Testing a 2-RDM bound against second-order perturbation theory: 8 electrons in 6 orbitals of nitric acid with its H–O1–N–O3 dihedral at 60°

Nitric acid (HNO₃, SMILES O[N+](=O)[O-], with its heavy atoms numbered from the left), turned about its O1–N bond so that the dihedral H–O1–N–O3 is 60° (from 0°). Bond lengths in Å: N–O3 1.19; N–O4 1.18. We keep 8 electrons in 6 localized RHF/6-31G orbitals, and freeze the other 24. Filled in the mean field: 1 = σ(N–O3), 2 = s(O3), 3 = π(N–O4), 4 = π(N–O3). Empty: 5 = π*(O3–N–O4), 6 = σ*(N–O3).

H = Σ h_pq E_pq + ½ Σ (pq|rs)(E_pq E_rs − δ_qr E_ps), where E_pq = a_p†a_q + b_p†b_q, and a and b annihilate up and down electrons. Our bounds are for this finite model, defined by these rounded integrals, with h_pq = h_qp, (pq|rs) = (qp|rs) = (rs|pq) and all others zero. Repulsion integrals under 12 were replaced by their mean field. All energies are in millihartree.
h11 = −5425, h22 = −4642, h33 = −3218, h44 = −4255, h55 = −3477, h66 = −3885, h12 = −370, h13 = 2, h16 = 289, h24 = 1, h26 = 203, h34 = −187, h35 = 465, h45 = −325, h56 = 1
(11|11) = 912, (11|22) = 558, (11|33) = 398, (11|44) = 629, (11|55) = 556, (11|66) = 808, (22|22) = 862, (22|33) = 260, (22|44) = 630, (22|55) = 427, (22|66) = 610, (33|33) = 610, (33|44) = 338, (33|55) = 499, (33|66) = 391, (44|44) = 616, (44|55) = 484, (44|66) = 619, (55|55) = 545, (55|66) = 547, (66|66) = 782
(12|12) = 22, (14|14) = 61, (15|15) = 27, (16|16) = 201, (24|24) = 92, (25|25) = 42, (26|26) = 61, (34|34) = 34, (35|35) = 148, (45|45) = 141, (46|46) = 32, (56|56) = 34
(11|12) = 26, (11|26) = −96, (11|34) = 49, (11|35) = −134, (11|45) = 22, (22|16) = −157, (22|26) = 64, (22|34) = −31, (22|35) = −84, (22|45) = 194, (33|16) = 71, (33|26) = −37, (33|35) = 92, (33|45) = −103, (44|12) = 27, (44|16) = −78, (44|26) = −30, (44|35) = −95, (44|45) = 106, (55|16) = 48, (55|26) = −45, (55|34) = 30, (55|35) = −41, (55|45) = −44, (66|12) = 17, (66|16) = −34, (66|26) = −64, (66|34) = 34, (66|35) = −122, (66|45) = 47
(12|16) = −38, (12|26) = −24, (12|45) = 21, (13|14) = 16, (13|15) = −16, (13|56) = −14, (14|24) = 36, (14|25) = 29, (14|36) = 18, (14|46) = −13, (14|56) = −40, (15|24) = 12, (15|46) = −24, (15|56) = 14, (16|26) = −20, (16|34) = 48, (16|35) = −24, (16|45) = −127, (23|24) = −17, (23|25) = −13, (24|25) = 60, (24|46) = −21, (24|56) = −15, (25|56) = −16, (26|34) = −15, (26|35) = 15, (26|45) = 24, (34|35) = −53, (34|45) = −42, (36|56) = −17

To see why a bound on the energy E of the lowest singlet is loose, we weaken the correlation. Let F = Σ ε_p n_p, where ε is the diagonal of the Fock matrix, and replace H by F + λ(H − F). Does the bound get the energy right to second order in λ, and which conditions make it do so? The variational 2-RDM (two-electron reduced density matrix) lower bound, or bootstrap, is a semidefinite program. Its unknowns are the one- and two-body moments (expectation values), and it minimizes ⟨H⟩ under conditions that the true state meets. The moments that it finds, the minimizer, need not be those of any state. They can be taken real, and averaged over spin rotations. We start with the sum rules ⟨N⟩ = 8, ⟨E_pq N⟩ = 8⟨E_pq⟩ and ⟨S²⟩ = 0, and with ⟨O†O⟩ ≥ 0 for every O that removes two electrons (the P condition), adds two (Q) or moves one (G). At each step we try further conditions, shortlist them by their results, and from that list keep the cheapest that gains at least two thirds as much as the best, as λ → 0 when we aim at weak coupling and otherwise at λ = 1.

For orbital 1, say, α1 = a1†a1, β1 = b1†b1, α1′ = 1 − α1, n1 = E11, m1 = 2 − n1, S1 is its spin, and z1 and s1 project on zero and single occupation. A configuration lists the number of electrons in each orbital. The upper bound comes from a trial state, here the lowest singlet eigenvector, at −21330.087. Its main configurations, with their weights rounded down, are 222200 93.3%, 220220 2.1%, 222020 1.7%, 122111 0.91%, 221120 0.48%, 022202 0.35%. Numbers are computed in floating point unless they are called proved. Proved bounds are rounded outwards. Unproved energies and gains can be off by 1 in their last digit, as we round them so that they add up. Working uses the printed numbers, an expectation value given without working uses the unrounded moments, and a 0 may be a small number rounded.

The ε_p = h_pp + Σ_i [2(pp|ii) − (pi|pi)], summed over filled i, are −1426, −998, −650, −632, 97 and 677. The mean-field determinant has ⟨H⟩ = −21246.
Second-order perturbation theory lowers the energy by λ² times the sum over excitations of a squared matrix element divided by the rise in F. That is 4(24² − (−24)·(−127) + 127²)/2832 ≈ 19.29 for 14→56, 148²/1494 ≈ 14.66 for 33→55, 141²/1458 ≈ 13.64 for 44→55, 201²/4206 ≈ 9.61 for 11→66, 61²/3350 ≈ 1.11 for 22→66, 4·24²/2404 ≈ 0.96 for 24→56, 4·24²/2850 ≈ 0.81 for 13→56, 42²/2190 ≈ 0.81 for 22→55 and 1.23 for the rest, which add up to 62.12.

At λ = 1, ½ and ¼, the lowest singlet's energy less the determinant's, divided by λ², is −84.087, −69.944 and −65.573. The gaps that P, Q and G leave, divided by λ², are 3.059, 1.693 and 1.386. Their limit as λ → 0 comes from another semidefinite program, for the first- and second-order changes in the moments, and is 1.257. It isn't zero, so P, Q and G get even the second-order energy wrong.

Step 1. We aim at weak coupling, and look at λ = ¼, with the lowest eigenvector there as the trial state. We show a few of the moments, rounded, in units of 10⁻⁶. We mostly pick ones that differ a lot from the trial state's, or that a test below depends on.
moment | meaning | trial state | minimizer
z1 | σ(N–O3) empty | 164 | 192
z3 | π(N–O4) empty | 731 | 766
m3n6 | holes in π(N–O4) times electrons in σ*(N–O3) | 29 | 116
n5n6 | electrons in π*(O3–N–O4) times electrons in σ*(N–O3) | 519 | 787
S1·S5 | spin correlation of σ(N–O3) and π*(O3–N–O4) | 68 | 96
S3·S5 | spin correlation of π(N–O4) and π*(O3–N–O4) | −23 | −29
E61² | a pair from σ(N–O3) to σ*(N–O3) | −25141 | −26401
Against the trial state, the minimizer changes the terms of H that move no electrons by +0.093. Among the others, it saves most on moving a pair from σ(N–O3) to σ*(N–O3) (−0.063), then a pair from π(N–O4) to π*(O3–N–O4) (−0.037), then a pair from s(O3) to σ*(N–O3) (−0.032).

To leading order, a double excitation's probability is the square of its amplitude, the moment that moves two electrons from given filled to given empty spin orbitals. So the sum of those squares, divided by half the number of excited electrons, should be at most 1 to that order. It is 0.995 in the trial state and 1.019 in the minimizer, which gets more amplitude than it pays for in excited electrons.

To find the numbered tests, we scan thousands of simple inequalities at the minimizer, and pick a few that it breaks, favouring short ones with a large estimated gain.

(1) W = 5 S1·S6 − 3 S1·S5 vanishes unless σ(N–O3) has an unpaired electron. If only orbital 6 has one too, W ≥ −15/4, and if only 5 has, W ≥ −¾. If both have, W is ½ in the quartet and −4 or 3 in the doublets. So W ≥ −4 s1.
⟨4 s1 + 5 S1·S6 − 3 S1·S5⟩ = 4(421) + 5(−316) − 3(96) = −184, which is impossible. The trial state gives 29.4.

(2) The spin of π*(O3–N–O4) can couple to π(N–O4) only while that holds one electron, and S3·S5 is −¾ in a singlet and ¼ in a triplet. So S3·S5 ≥ −¾ s3.
⟨¾ s3 + S3·S5⟩ = ¾(27) + (−29) = −8.75, which is impossible. The trial state gives 2.3.

Erdahl's T1 condition is ⟨O†O + OO†⟩ ≥ 0 for any sum O of products of three annihilators. The three-body terms cancel. T2 is like T1, but for products of a creator followed by two annihilators. T2′ extends T2 by letting each of its two squares add its own single annihilators, on any of the same orbitals, to O. Braces limit O to some orbitals. Three sets in braces give the orbitals for each of O's three factors. Doublet or quartet limits O to that spin. We can ask that a few orbitals have a positive reduced density matrix, with only the electron numbers and spins that the other orbitals can complete. Its higher moments are new unknowns, shared with any other condition on those orbitals.
A condition's cost is its number of Lagrange multipliers: one for an equation or inequality, and r(r + 1)/2 for each spin block with r rows, which makes 2034 for P, Q and G.
Several candidates are chosen in advance, with each factor on all the filled or all the empty orbitals. They include two blocks of T2′ that we already expect, together, to get the second order right. To search for good orbitals for another condition, we estimate the gains of many choices at the λ that we look at, solve with up to three of the most promising, and list the best at that λ. Other candidates may just take the orbitals of a numbered test. In all we solve with 16 conditions, and list 12.
condition | cost | gap/λ² at 1 | at ½ | at ¼ | as λ → 0
(2) for every choice of orbitals | 30 | 3.059 | 1.693 | 1.358 | 1.211
density matrix of {1,5,6} | 91 | 2.738 | 1.383 | 1.063 | 0.950
T1 on {1,2,3,4}{5,6}{5,6} | 146 | 3.059 | 1.684 | 1.355 | 1.229
quartet T1 | 210 | 3.059 | 1.693 | 1.386 | 1.257
T1 on {3,4,5,6} | 220 | 2.793 | 1.580 | 1.319 | 1.206
T2′ on {1,4}†{1,2}{5,6} | 387 | 2.872 | 1.452 | 1.146 | 1.055
T2′ on {1,2,3,4}†{5,6}{5,6} | 416 | 2.880 | 1.155 | 0.698 | 0.535
T2 on {1,4,5} | 423 | 3.036 | 1.619 | 1.272 | 1.138
T1 on {1,2,3,4}{1,2,3,4}{5,6} | 606 | 2.965 | 1.649 | 1.337 | 1.224
T2 on {5,6}†{1,2,3,4}{1,2,3,4} | 606 | 3.059 | 1.693 | 1.386 | 1.257
T2′ on {5,6}†{1,2,3,4}{1,2,3,4} | 1068 | 3.059 | 1.389 | 0.802 | 0.430
T2′ on {1,2,3,4}†{5,6}{5,6} plus T2′ on {5,6}†{1,2,3,4}{1,2,3,4} | 1484 | 2.880 | 1.094 | 0.486 | 0.000
The cheapest that gets the second order right, to these digits, is T2′ on {1,2,3,4}†{5,6}{5,6} plus T2′ on {5,6}†{1,2,3,4}{1,2,3,4}. We keep T2′ on {1,2,3,4}†{5,6}{5,6} plus T2′ on {5,6}†{1,2,3,4}{1,2,3,4}.

Step 2. We aim at full strength, and look at λ = 1. The unit is now 10⁻⁴.
moment | meaning | trial state | minimizer
z3 | π(N–O4) empty | 220 | 229
z4 | π(N–O3) empty | 188 | 218
m4n5 | holes in π(N–O3) times electrons in π*(O3–N–O4) | 989 | 1088
n5n6 | electrons in π*(O3–N–O4) times electrons in σ*(N–O3) | 145 | 225
E61² | a pair from σ(N–O3) to σ*(N–O3) | −1221 | −1315
Against the trial state, the minimizer changes the terms of H that move no electrons by +5.67. Among the others, it saves most on moving a pair from σ(N–O3) to σ*(N–O3) (−1.90), then a pair from π(N–O3) to π*(O3–N–O4) (−1.87), then an electron from π(N–O3) to π*(O3–N–O4) (−1.02).

(3) This tests the spins and occupations of π(N–O4), π(N–O3) and π*(O3–N–O4) with the T2 operators u = b3†a3a5, v = b4†a4a5 and w = b1†a1a5, writing (u,v) for ⟨u†v + vu†⟩.
(u,u) = ⟨α3β3′α5 + α3′β3α5′⟩ = ⟨α3′ − α3′β3′ − α3′α5 + β3′α5⟩ = 265 − 229 − 265 + 256 = 27
(v,v) = ⟨α4β4′α5 + α4′β4α5′⟩ = ⟨α4′ − α4′β4′ − α4′α5 + β4′α5⟩ = 303 − 218 − 301 + 243 = 27
(w,w) = ⟨α1β1′α5 + α1′β1α5′⟩ = ⟨α1′ − α1′β1′ − α1′α5 + β1′α5⟩ = 99 − 47 − 32 + 47 = 67
(u,v) = ⟨−a3†b4†b3a4⟩ = −30
(u,w) = ⟨−a1†b3†b1a3⟩ = 0
(v,w) = ⟨−a1†b4†b1a4⟩ = −19
For O = 3u + 3v + w, (O,O) = 9(27) + 9(27) + 67 + 18(−30) + 6(0) + 6(−19) = −101, which is impossible. The trial state gives 12.5.

(4) X = α3′ + α4′ + β5 − β3′ − β4′ takes integer values, so X(X − 1) ≥ 0.
⟨½X(X − 1)⟩ = ⟨β3′ + β4′ − α3′β3′ + α3′α4′ − β3′α4′ − α3′β4′ + β3′β4′ + α3′β5 − β3′β5 − α4′β4′ + α4′β5 − β4′β5⟩ = 265 + 303 − 229 + 3 − 33 − 33 + 3 + 256 − 265 − 218 + 243 − 301 = −6, which is impossible. The trial state gives 6.9.

We solve with 12 conditions, and list 7.
condition | cost | gap/λ² at 1 | at ½ | at ¼ | as λ → 0
(3) alone | 1 | 2.704 | 1.063 | 0.480 | 0.000
density matrix of {3,4,5} | 91 | 2.692 | 1.048 | 0.475 | 0.000
T1 on {1,2,3,4}{5,6}{5,6} | 146 | 2.874 | 1.085 | 0.486 | 0.000
quartet T2 on {1,2,5,6} | 300 | 2.532 | 0.980 | 0.442 | 0.000
density matrix of {1,4,5,6} | 507 | 1.820 | 0.526 | 0.169 | 0.000
T1 on {4}{1,2,3,5,6}{1,2,3,4,5,6} | 520 | 2.595 | 0.984 | 0.446 | 0.000
T2 on {1,2,3,4}†{1,2,3,4}{5,6} | 2608 | 2.098 | 0.643 | 0.272 | 0.000
We keep the density matrix of {1,4,5,6}.

Step 3. We aim at full strength, and look at λ = 1.
moment | meaning | trial state | minimizer
n6 | electrons in σ*(N–O3) | 222 | 241
z3 | π(N–O4) empty | 220 | 225
n5n6 | electrons in π*(O3–N–O4) times electrons in σ*(N–O3) | 145 | 180
E53n5 | an electron from π(N–O4) to π*(O3–N–O4), times electrons in π*(O3–N–O4) | 3 | −5
E61E54 | electrons from σ(N–O3) to σ*(N–O3) and from π(N–O3) to π*(O3–N–O4) | 1754 | 1808
Against the trial state, the minimizer changes the terms of H that move no electrons by +4.08. Among the others, it saves most on moving two electrons from σ(N–O3) and π(N–O3) to π*(O3–N–O4) and σ*(N–O3) (−1.26), then a pair from σ(N–O3) to σ*(N–O3) (−0.83), then a pair from π(N–O3) to π*(O3–N–O4) (−0.64).

(5) This tests the amplitude for moving an electron from π(N–O4) to π(N–O3) with the T2 operators u = b3†a3a5, v = b3†a4a5 and w = b5†a3a5.
(u,u) = ⟨α3β3′α5 + α3′β3α5′⟩ = ⟨α3′ − α3′β3′ − α3′α5 + β3′α5⟩ = 260 − 225 − 260 + 251 = 26
(v,v) = ⟨β3′α4α5 + β3α4′α5′⟩ = ⟨α4′ − β3′α4′ + β3′α5 − α4′α5⟩ = 290 − 28 + 251 − 283 = 230
(w,w) = ⟨α3α5β5′ + α3′α5′β5⟩ = ⟨α5 − α3′α5 + α3′β5 − α5β5⟩ = 554 − 260 + 251 − 475 = 70
(u,v) = ⟨−a4†a3 + a4†a3β3′ + a4†a3α5⟩ = −124 + 74 + 124 = 74
(u,w) = ⟨b5†b3α3′ − b5†b3α5⟩ = 34 − (−2) = 36
(v,w) = ⟨−a4†b5†b3a3⟩ = 59
For O = 4u − v − w, (O,O) = 16(26) + 230 + 70 − 8(74) − 8(36) + 2(59) = −46, which is impossible. The trial state gives 15.1. Mixing in 46/61.1 ≈ 75% of the trial state would repair it, so alone it can close at most that much of the gap.

We solve with 11 conditions, and list 7.
condition | cost | gap/λ² at 1 | at ½ | at ¼ | as λ → 0
(5) alone | 1 | 1.782 | 0.526 | 0.169 | 0.000
density matrices of {1,2,3}, {1,2,5}, {1,2,6} and {3,4,5} | 364 | 1.423 | 0.327 | 0.097 | 0.000
T1 on {1,2,3,4}{1,2,3,4}{5,6} | 606 | 1.820 | 0.526 | 0.169 | 0.000
T2 on {5,6}†{1,2,3,4}{5,6} | 664 | 1.818 | 0.514 | 0.168 | 0.000
quartet T2 on {1,3,4,5,6} | 1275 | 1.504 | 0.418 | 0.133 | 0.000
T2′ on {4,5}†{1,2,6}{3,4,5} | 1347 | 1.554 | 0.418 | 0.124 | 0.000
T2 on {1,2,3,4}†{1,2,3,4}{5,6} | 2608 | 1.693 | 0.442 | 0.139 | 0.000
We keep the density matrices of {1,2,3}, {1,2,5}, {1,2,6} and {3,4,5}.

Step 4. We aim at full strength, and look at λ = 1.
moment | meaning | trial state | minimizer
n6 | electrons in σ*(N–O3) | 222 | 241
m3n6 | holes in π(N–O4) times electrons in σ*(N–O3) | 17 | 32
n5n6 | electrons in π*(O3–N–O4) times electrons in σ*(N–O3) | 145 | 175
E61² | a pair from σ(N–O3) to σ*(N–O3) | −1221 | −1255
E61E54 | electrons from σ(N–O3) to σ*(N–O3) and from π(N–O3) to π*(O3–N–O4) | 1754 | 1810
Against the trial state, the minimizer changes the terms of H that move no electrons by +3.29. Among the others, it saves most on moving two electrons from σ(N–O3) and π(N–O3) to π*(O3–N–O4) and σ*(N–O3) (−1.30), then a pair from σ(N–O3) to σ*(N–O3) (−0.68), then a pair from π(N–O3) to π*(O3–N–O4) (−0.66).

We solve with 5 conditions, and list 4.
condition | cost | gap/λ² at 1 | at ½ | at ¼ | as λ → 0
T1 on {1,2,3,4}{5,6}{5,6} | 146 | 1.423 | 0.327 | 0.097 | 0.000
T1 on {1,2,3,4}{1,2,3,4}{5,6} | 606 | 1.423 | 0.327 | 0.097 | 0.000
T2 on {3,4,5}†{1,2,6}{3,4,5} | 1863 | 1.024 | 0.222 | 0.062 | 0.000
all of T1 | 2695 | 1.165 | 0.274 | 0.075 | 0.000
We keep T2 on {3,4,5}†{1,2,6}{3,4,5}.

At λ = 1 the gap is now 1.024, and the error in the second-order energy has gone from 1.257 to 0.000. Leaving out each addition in turn would lose 0.003, 0.638, 0.244 and 0.399 at λ = 1. For comparison, P, Q and G would leave 1.946 with all of T1 at a cost of 2695, or 0.134 with all of T2′ at a cost of 30201.

For the conditions that we kept, the Lagrange multipliers write H as a constant plus terms with nonnegative expectation values (a sum-of-squares certificate, too long to print). Rounding them and the trial state, checking in exact arithmetic and rounding the result outwards proves −21331.111 ≤ E ≤ −21330.086.
Evaluating the certificate in the trial state shows where the remaining gap is, rounded so as to add up: 0.056 in P, 0.112 in Q, 0.546 in G, 0.017 in T2′ on {1,2,3,4}†{5,6}{5,6} plus T2′ on {5,6}†{1,2,3,4}{1,2,3,4}, 0.109 in the density matrix of {1,4,5,6}, 0.109 in the density matrices of {1,2,3}, {1,2,5}, {1,2,6} and {3,4,5} and 0.075 in T2 on {3,4,5}†{1,2,6}{3,4,5}.